A Delsarte–Yudin test of the axes through a cyclic code of length 42 and dimension 7 over GF(2) as a ground state of 1/r⁴ on ℝP⁴¹

N = 64 undirected axes in ℝ⁴² act as classical particles. Two at an angle θ have the distance r = sin θ. The energy E sums 1/r⁴ over all 2016 pairs, and E₀ is its minimum. The candidate is the axes through the sequences of length 42 over GF(2) that obey the linear recurrence with characteristic polynomial z⁷ + z⁶ + z⁵ + z⁴ + z² + 1, with each symbol replaced by ±1 and the whole vector normalized.

Bounds are rounded outwards (lower ones down, upper ones up). Unlike other decimals, differences from a bound (also as percentages) use its printed value, and shares of the slack are rounded so that they add up.

Words that differ in w places have the inner product 1 − (1/21)w. The code is linear, and listing it gives each word's partners as 3 at w = 14, 7 at w = 18, 21 at w = 20, 64 at w = 21, 21 at w = 22, 7 at w = 24, 3 at w = 28, 1 at w = 42. Opposite points share an axis, so the counts at ± each inner product are added and halved.

With t = cos²θ, a pair has f(t) = 1/(1 − t)². The zonal polynomials of ℝP⁴¹ are P₁ = (42t − 1)/41, P₂ = (2024t² − 264t + 3)/1763, P₃ = (7360t³ − 2208t² + 138t − 1)/5289, … Decimals are calculated from unrounded values, and then rounded.
t | partners n | f | P₁ | P₂ | P₃
0 | 32 | 1 | −1/41 | 3/1763 | −1/5289
1/441 | 21 | 194481/193600 | −19/861 | 0.0013680 | −0.00013204
1/49 | 7 | 2401/2304 | −1/287 | −3709/4232963 | 0.00018137
1/9 | 3 | 81/64 | 11/123 | −109/142803 | −2063/3855681
So E/N = ½ Σ n f = 32.09357. The candidate's structure factors S_k = 1 + Σ n P_k are S₁ = 0, S₂ = 1.0748, S₃ = 0.99084, so it's a 1-design. Any configuration's S_k are sums of squares, and for h = Σ c_k P_k,
2E/N = 64c₀ − h(1) + Σ n (f − h) + Σ_(k≥1) c_k S_k.
A bound needs h ≤ f and c₁, c₂, … ≥ 0.

Interpolating f at its own 0, 1/441, 1/441, 1/49, 1/49, 1/9, 1/9 gives Newton coefficients 1, 388521/193600, 3.018218, 4.12794, 5.282591, 7.267826, 9.666828, and h = 1.05336 + 2.439067 P₁ + 4.178815 P₂ + 6.150873 P₃ + 7.523648 P₄ + 6.428914 P₅ + 2.654953 P₆. It proves E₀/N ≥ 18.49, and misses the candidate by (c₂S₂ + c₃S₃ + c₄S₄ + c₅S₅ + c₆S₆)/2 ≈ 13.6.

With S₁ = 0 the 63 partners have the mean t = 11/1323, so Jensen's inequality suggests a tangent nearby. At t = 1/100, f = 10000/9801 and f′ = 2.06122, so the tangent is h = 1.048769 + 2.012144 P₁. The slack f − h = (10000/970299)(t − 1/100)²(299 − 200t)/(1 − t)² is nonnegative on [0, 1). Hence E₀/N ≥ (64c₀ − h(1))/2 ≈ (64 × 1.048769 − 10000/3267)/2, and
32.0301 ≤ E₀/N ≤ 32.0936.

These bounds differ by 0.0635, which is 5.8% of the 1.09 saved over random positions. Of the slack, 7.8% comes from t = 0, 3.0% from t = 1/441, 1.9% from t = 1/49 and 87.3% from t = 1/9. The candidate is not a ground state: numerical descent reaches a verified E/N ≤ 32.0314, which is below the candidate's E/N by 0.0622, or 98% of the gap. So 32.0301 ≤ E₀/N ≤ 32.0314.